Free energy of a mixed-spin Heisenberg cluster of seven sites

Quantum spins a of size 1 and b, c, d, e, f, g of size 1/2 have H = ΣJ S·S′ = a·b + a·c + a·e + a·f + c·d + d·g + f·g. With ħ and Boltzmann's constant 1, bound F = −T ln Z at T = 1.

Bounds are rounded outwards (lower ones down, upper ones up), and the gaps between them come from the printed numbers.

There are 3 × 2⁶ = 192 states. With X = S(S + 1) = 2 and 3/4, the means mₙ of Hⁿ over them are m₁ = 0, m₂ = ΣJ²XX′/3 = (4×(3/4)×2 + 3×(3/4)²)/3 = 41/16 and, with no triangles, m₃ = −ΣJ³XX′/6 = −(4×(3/4)×2 + 3×(3/4)²)/6 = −41/32. Exact integer traces give the next ones as 4081/256, −5715/256, 601065/4096, −2756831/8192.

Adding angular momenta, a·(b + e + f) ≥ −5/2, c·(a + d) ≥ −5/4 and g·(d + f) ≥ −1, so H ≥ −19/4. Parallel spins give the ceiling 11/4.

Z/192 is the mean over the spectrum of φ(x) = exp(−x), whose derivatives alternate in sign. A Gauss, Radau or Lobatto rule replaces the spectrum by a few weighted nodes with the same first K moments. It fixes none, one or both of those two ends as nodes, and the others are the roots of an orthogonal polynomial. By Hermite's remainder it overestimates Z if it has a node at −19/4, and otherwise underestimates it.
K = 2: Radau gives (41/402) φ(−19/4) + (361/402) φ(41/76) ≈ 11.788 + 0.524, so F ≥ −7.769.
   Radau gives (121/162) φ(−41/44) + (41/162) φ(11/4) ≈ 1.897 + 0.016, so F ≤ −5.906.
K = 3: Lobatto gives 0.047318 φ(−19/4) + 0.76863 φ(−41/112) + 0.18405 φ(11/4) ≈ 5.469 + 1.108 + 0.012, so F ≥ −7.143.
   Gauss, from the roots of 16x² + 8x − 41, gives 0.42285 φ((−1 − √42)/4) + 0.57715 φ((−1 + √42)/4) ≈ 2.7441 + 0.1466, so F ≤ −6.318.
K = 4: Radau, from the roots of 92496x² − 38720x − 191183, gives 0.022041 φ(−19/4) + 0.52339 φ(−1.2435) + 0.4546 φ(1.662) ≈ 2.548 + 1.815 + 0.086, so F ≥ −6.751.
   Radau, from the roots of 33456x² + 65920x − 39893, gives 0.25454 φ(−2.4559) + 0.62924 φ(0.48553) + 0.11622 φ(11/4) ≈ 2.967 + 0.387 + 0.007, so F ≤ −6.469.
K = 5: Lobatto, from the roots of 3214704x² + 3258144x − 4959235, gives 0.01225 φ(−19/4) + 0.35220 φ(−1.8482) + 0.5423 φ(0.8347) + 0.09326 φ(11/4) ≈ 1.416 + 2.236 + 0.235 + 0.006, so F ≥ −6.617.
   Gauss, from the roots of x³ + 1.2674x² − 5.5873x − 1.9666, gives 0.1469 φ(−2.940) + 0.5470 φ(−0.3334) + 0.3061 φ(2.006) ≈ 2.779 + 0.763 + 0.041, so F ≤ −6.533.
K = 6: Radau, from the roots of x³ + 0.075447x² − 5.0883x + 0.49720, gives 0.007311 φ(−19/4) + 0.2302 φ(−2.340) + 0.5215 φ(0.09804) + 0.2410 φ(2.167) ≈ 0.845 + 2.390 + 0.473 + 0.028, so F ≥ −6.576.
   Radau, from the roots of x³ + 3.0515x² − 2.0720x − 4.0939, gives 0.087508 φ(−3.3036) + 0.4267 φ(−0.9943) + 0.4141 φ(1.246) + 0.07172 φ(11/4) ≈ 2.381 + 1.153 + 0.119 + 0.005, so F ≤ −6.554.

Twenty traces took 0.02 s. Gaps are relative to −T ln 192 − F, which is 1.30 at the last row's midpoint, and K = 11 is skipped.
K | F ≥ | F ≤ | gap
6 | −6.576 | −6.554 | 1.7%
7 | −6.5632 | −6.5588 | 0.34%
8 | −6.56103 | −6.56016 | 0.067%
9 | −6.56044 | −6.56031 | 0.010%
10 | −6.560366 | −6.560346 | 0.0015%
12 | −6.56035099 | −6.56035068 | 2.4×10⁻⁵%
For the lower bound at K = 6, the bond-by-bond floor −25/4 gives −6.598, and the floor −3.99 from a certified diagonalization gives −6.567.

The susceptibility has χT = tr M²e^(−H/T)/Z, with M = ΣSᶻ. The same rules bound that trace, on the spectrum weighted by M², and it is divided by the opposite bound on Z. The mean of M² over all states is ΣX/3 = 13/6, that of M²H is (2/9)ΣJXX′ = 41/24, and higher powers of H give 197/32, 3137/384, 52273/1536, 269441/6144. With K = 12:
T | F ≥ | F ≤ | χT ≥ | χT ≤
4 | −21.361 | −21.360 | 1.763 | 1.764
2 | −11.186 | −11.185 | 1.426 | 1.427
1 | −6.561 | −6.560 | 0.970 | 0.971
1/2 | −4.815 | −4.814 | 0.605 | 0.607
1/4 | −4.29 | −4.26 | 0.41 | 0.52